Ground-state bootstrap of an anharmonic well in a magnetic field

A spinless particle of unit mass and charge moves in ℝ³, with ħ = 1, in a uniform field B = 2 along z. H = ½(p − A)² + V, with A = ½B(−y, x, 0) and
  V = −3(x² + y² + z²) + (x² + y² + z²)² + (x²y² + x²z² + y²z²) + x.
Bound the ground energy E₀ on both sides.

Bounds, including those on V and trial energies, are rounded outwards (lower ones down, upper ones up). Widths, growth factors and percentages come from the printed numbers, and keep two significant digits.

Expanded,
  H = 0.5p_x² + 0.5p_y² + 0.5p_z² − xp_y + yp_x + x⁴ + 3x²y² + 3x²z² + y⁴ + 3y²z² + z⁴ − 2.5x² − 2.5y² − 3z² + x.
Means are averaged over the symmetries z → −z; y → −y with complex conjugation. The equations of motion are
  i[H, x] = p_x + y
  i[H, y] = p_y − x
  i[H, z] = p_z
  i[H, p_x] = p_y − 4x³ − 6xy² − 6xz² + 5x − 1
  i[H, p_y] = −p_x − 6x²y − 4y³ − 6yz² + 5y
  i[H, p_z] = −6x²z − 6y²z − 4z³ + 6z
and stationarity gives
  O = y: ⟨p_y⟩ − ⟨x⟩ = 0
  O = p_x: ⟨p_y⟩ − 4⟨x³⟩ − 6⟨xy²⟩ − 6⟨xz²⟩ + 5⟨x⟩ − 1 = 0
  O = xy: ⟨xp_y⟩ + ⟨yp_x⟩ − ⟨x²⟩ + ⟨y²⟩ = 0
  O = xp_x: ⟨p_x²⟩ + ⟨xp_y⟩ + ⟨yp_x⟩ − 4⟨x⁴⟩ − 6⟨x²y²⟩ − 6⟨x²z²⟩ + 5⟨x²⟩ − ⟨x⟩ = 0
  O = yp_y: ⟨p_y²⟩ − ⟨xp_y⟩ − ⟨yp_x⟩ − 6⟨x²y²⟩ − 4⟨y⁴⟩ − 6⟨y²z²⟩ + 5⟨y²⟩ = 0
No operator lowers the ground energy, so ⟨O†[H, O]⟩ ≥ 0:
  O = x − iy: −⟨xp_y⟩ + ⟨yp_x⟩ + ⟨x²⟩ + ⟨y²⟩ + 1 ≥ 0
  O = p_x + ip_y: −⟨p_x²⟩ − ⟨p_y²⟩ + 4⟨x³p_y⟩ − 6⟨x²yp_x⟩ + 6⟨xy²p_y⟩ + 6⟨xz²p_y⟩ − 4⟨y³p_x⟩ − 6⟨yz²p_x⟩ − 5⟨xp_y⟩ + 5⟨yp_x⟩ + ⟨p_y⟩ + 9⟨x²⟩ + 9⟨y²⟩ + 6⟨z²⟩ − 5 ≥ 0
  O = p_x − ip_y: ⟨p_x²⟩ + ⟨p_y²⟩ − 4⟨x³p_y⟩ + 6⟨x²yp_x⟩ − 6⟨xy²p_y⟩ − 6⟨xz²p_y⟩ + 4⟨y³p_x⟩ + 6⟨yz²p_x⟩ + 5⟨xp_y⟩ − 5⟨yp_x⟩ − ⟨p_y⟩ + 9⟨x²⟩ + 9⟨y²⟩ + 6⟨z²⟩ − 5 ≥ 0
  O = p_x − ix: −⟨p_x²⟩ + ⟨xp_y⟩ − ⟨yp_x⟩ − 4⟨x⁴⟩ − 6⟨x²y²⟩ − 6⟨x²z²⟩ + 11⟨x²⟩ + 3⟨y²⟩ + 3⟨z²⟩ − ⟨x⟩ − 2 ≥ 0
  O = p_z − iz: −⟨p_z²⟩ − 6⟨x²z²⟩ − 6⟨y²z²⟩ − 4⟨z⁴⟩ + 3⟨x²⟩ + 3⟨y²⟩ + 12⟨z²⟩ − 2.5 ≥ 0
Products of x and p are Weyl-ordered.

The lowest Landau level and V ≥ −3.514, which a sum of squares proves, give E₀ ≥ −2.514.

By themselves, squares O†O with O above weight 2 add nothing, since their leading terms can't cancel. They count in the rows that impose both ⟨O†O⟩ ≥ 0 and ⟨O†[H, O]⟩ ≥ 0. The weights are 1 for x, y and z and 2 for each momentum. The table has the least and greatest ⟨H⟩ that the constraints allow, for all O up to a weight, from exactly checked semidefinite duals. The width between them is relative to E₀ − min V ≈ 3.40.

constraints | free moments | lower | upper | width | seconds
squares only | 24 | −1.15 | none | — | 0.04
both, weight 2 | 23 | −1.15 | 1.08 | 0.66 | 0.08
both, weight 3 | 63 | −0.157 | 0.24 | 0.12 | 0.4
both, weight 4 | 131 | −0.11686 | −0.103 | 0.0041 | 5
both, weight 5 | 261 | −0.1162739 | −0.116206 | 2.0×10⁻⁵ | 57

A trial state with 24 oscillator states a mode gives E₀ ≤ −0.1162696. With constraints left out at weight 4, each bound's distance from the opposite end of the best interval, [−0.1162739, −0.1162696], grows by the factor in brackets:

restriction | lower | upper
momenta appear in no product | −0.27 (×260) | 0.97 (×82)
no product of two momenta | −0.1189 (×4.5) | −0.083 (×2.5)
no O above weight 2 mixes variables | −0.46 (×580) | 0.87 (×74)
⟨O†[H, O]⟩ ≥ 0 only to weight 3, stationarity kept | −0.152 (×61) | 0.24 (×27)
⟨O†O⟩ only to weight 3 | −0.131 (×25) | 0.09 (×16)

With ⟨H⟩ at most the trial state's energy, the constraints bound other means, beside uncertified values.

mean of | certified at weight 4 | an optimum with squares only
L = xp_y − yp_x | [0.4230, 0.4306] | 0.036
x² + y² | [0.9524, 0.9578] | 0.84
x | [−0.6394, −0.6348] | −0.17
x² − y² | [0.3478, 0.3554] | −0.039
(x² + y²)² | [1.423, 1.435] | 1.37

The trial states (x + iy)ᵐ exp(−(x² + y²)/4v − z²/1.2) have energies
  m = 0: 0.25/v − 16/75 − 3.2v + 9v² ≤ 0.466 at v = 0.32
  m = 1: 0.5/v − 91/75 − 6.4v + 27v² ≤ 0.871 at v = 0.26
At B = 0, weight 4 and a trial state put the ground energy in [−0.40749, −0.40672], so the diamagnetic shift is in [0.290446, 0.291221]. Keeping the zero-field state adds B²⟨x² + y²⟩/8 ≈ 0.481, which is 65% above the shift's upper bound. In other fields, at weight 4:

B | E₀ | ⟨xp_y − yp_x⟩
1 | [−0.330, −0.307] | [0.170, 0.191]
3 | [0.1837, 0.1915] | [0.795, 0.811]
4 | [0.5364, 0.5418] | [1.264, 1.276]